Ground-state bootstrap of a loop of three Josephson junctions

Superconducting islands 1 and 2 and the ground, 0, are joined by the junctions 1–0, 1–2 (flux phase π/2) and 2–0. A junction of the default area, 1, has capacitance C and Josephson energy 10, in units of e²/2C. A further capacitance 2C joins each of 1–0 and 2–0. H = 4nᵀc⁻¹n + V, where c is the capacitance matrix in units of C, nⱼ = −i ∂/∂φⱼ counts Cooper pairs, with no cut-off, and
  V = −10 cos φ₁ − 10 cos φ₂ + 10 sin(φ₁ − φ₂).
Bound the ground energy E₀ on both sides.

Bounds, including derived ones, are rounded outwards (lower ones down, upper ones up). Gaps and growth factors come from the printed numbers, and keep two significant digits.

Here c = [4, −1; −1, 4], so the charging energy is (16n₁² + 8n₁n₂ + 16n₂²)/15. The ground state is invariant under (φ₁, φ₂) → (−φ₂, −φ₁). For an angle θ, write i[H, θ] = 2κm with [θ, m] = i, and V′ = i[m, V]. The stationarity of m sin tθ is the recursion 2κt⟨m cos tθ m⟩ = ⟨V′ sin tθ⟩ − ½κt³⟨cos tθ⟩. For instance, at t = 1:
  θ = φ₁: κ = 16/15, m = n₁ + 0.25n₂, V′ = 10 sin φ₁ + 2.5 sin φ₂ + 7.5 cos(φ₁ − φ₂)
    ⟨m cos θ m⟩ = (300 − 32⟨cos φ₁⟩ + 225⟨sin φ₂⟩ − 300⟨cos 2φ₁⟩ − 75⟨cos(φ₁ + φ₂)⟩ + 75⟨cos(φ₁ − φ₂)⟩ + 225⟨sin(2φ₁ − φ₂)⟩)/128
  θ = φ₁ − φ₂: κ = 1.6, m = 0.5n₁ − 0.5n₂, V′ = 5 sin φ₁ − 5 sin φ₂ + 10 cos(φ₁ − φ₂)
    ⟨m cos θ m⟩ = (25⟨cos φ₁⟩ + 25⟨cos φ₂⟩ − 8⟨cos(φ₁ − φ₂)⟩ − 25⟨cos(2φ₁ − φ₂)⟩ − 25⟨cos(φ₁ − 2φ₂)⟩ + 50⟨sin(2φ₁ − 2φ₂)⟩)/32

For a real periodic F, H is the local energy ε = (H exp F)/exp F plus a positive form in the operators ∂ⱼ − ∂ⱼF. Take
  F = 1.4 cos φ₁ + 1.4 cos φ₂ − 1.4 sin(φ₁ − φ₂)
  ∂₁F = −1.4 sin φ₁ − 1.4 cos(φ₁ − φ₂)
  ∂₂F = −1.4 sin φ₂ + 1.4 cos(φ₁ − φ₂)
  ε = (−1372 − 3190 cos φ₁ + 588 sin φ₁ − 3190 cos φ₂ − 588 sin φ₂ + 392 cos 2φ₁ + 196 cos(φ₁ + φ₂) − 196 cos(φ₁ − φ₂) + 2910 sin(φ₁ − φ₂) + 392 cos 2φ₂ − 588 sin(2φ₁ − φ₂) − 588 sin(φ₁ − 2φ₂) − 588 cos(2φ₁ − 2φ₂))/375
A sum of squares proves ε ≥ −21.6, so E₀ ≥ −21.6. With more harmonics,
  F = 1.77 cos φ₁ − 0.34 sin φ₁ + 1.79 cos φ₂ + 0.36 sin φ₂ − 1.44 sin(φ₁ − φ₂) + 0.01 sin(φ₁ − 2φ₂) + 0.08 cos(2φ₁ − 2φ₂)
  ε = (−194628 − 319752 cos φ₁ + 63872 sin φ₁ − 316792 cos φ₂ − 62064 sin φ₂ + 60346 cos 2φ₁ − 24072 sin 2φ₁ + 32907 cos(φ₁ + φ₂) + 286 sin(φ₁ + φ₂) − 30207 cos(φ₁ − φ₂) + 285981 sin(φ₁ − φ₂) + 61558 cos 2φ₂ + 26130 sin 2φ₂ − 23280 cos(2φ₁ − φ₂) − 78192 sin(2φ₁ − φ₂) − 24048 cos(φ₁ − 2φ₂) − 77360 sin(φ₁ − 2φ₂) − 42940 cos(2φ₁ − 2φ₂) + 354 sin(2φ₁ − 2φ₂) + 252 cos(φ₁ − 3φ₂) + 1253 sin(φ₁ − 3φ₂) + 8496 cos(3φ₁ − 2φ₂) − 1632 sin(3φ₁ − 2φ₂) + 9888 cos(2φ₁ − 3φ₂) − 1728 sin(2φ₁ − 3φ₂) − 13824 sin(3φ₁ − 3φ₂) − 8 cos(2φ₁ − 4φ₂) + 144 sin(3φ₁ − 4φ₂) + 768 cos(4φ₁ − 4φ₂))/37500
Now ε ≥ −20.79, so E₀ ≥ −20.79.

At level L, an operator O combines products of up to L of V's exponentials, and of up to L − 1 with one nⱼ. Every state has ⟨O†O⟩ ≥ 0, and the ground state is stationary and has ⟨O†[H, O]⟩ ≥ 0 too. The least and greatest ⟨H⟩ that they allow bound E₀, by exactly checked semidefinite duals. The gap is from the lower bound to the best trial energy, relative to the zero-point energy, E₀ − min V ≈ 5.46.

L | operators | lower, from ⟨O†O⟩ alone | lower | upper | gap | seconds
1 | 9 | −20.77 | −20.75 | none | 0.042 | 0.1
2 | 33 | −20.5220 | −20.51931 | −20.28 | 5.3×10⁻⁵ | 0.8
3 | 75 | −20.519111 | −20.5190193 | −20.51833 | 2.6×10⁻⁷ | 9

Trial states give E₀ ≤ −20.11 (a product state) and E₀ ≤ −20.5190179 (all |nⱼ| ≤ 15). With constraints left out at level 2:

restriction | lower | distance from the best trial energy grows by
no exponential multiplies an nⱼ | −20.541 | ×75
only multiples of one term's angle | −20.51975 | ×2.5
⟨O†[H, O]⟩ ≥ 0 only at level 1, stationarity kept | −20.5216 | ×8.8
no product of two exponentials | −20.5245 | ×19
no new operator uses φ₁ or φ₂ | −20.595 | ×260

The constraints bound other means too. The last two columns are uncertified.

mean of | certified at level 2, with ⟨H⟩ ≤ the trial energy | an optimum of ⟨O†O⟩ ≥ 0 at level 1 | product state
cos φ₁ | [0.78110, 0.78115] | 0.78 | 0.80
sin(φ₁ − φ₂) | [−0.75428, −0.75421] | −0.76 | −0.70
n₁² | [1.36909, 1.36961] | 1.24 | 1.32
n₁n₂ | [−0.51642, −0.51604] | −0.47 | 0 within 10⁻⁴
cos(φ₁ − φ₂) | [0.44475, 0.44480] | 0.44 | 0.44

O = −0.8 cos φ₁ − sin φ₁ + 0.8 cos φ₂ − sin φ₂ has zero mean, ⟨O[H, O]⟩ ≤ 3.526 and ⟨O²⟩ ≥ 0.765, so E₁ − E₀ ≤ 4.610 (diagonalization gives 4.529). With a flux phase of 0 on junction 1–2 instead, level 2 and a trial state put E₀ in [−24.11211, −24.11170], lower by at least 3.59. With a flux phase of π on junction 1–2 instead, level 2 and a trial state put E₀ in [−11.046, −11.014], higher by at least 9.47. The harmonic approximation min V + ½Σω, with min V ≈ −25.981 and ω ≈ 4.81, 6.45, gives −20.351, which is provably too high.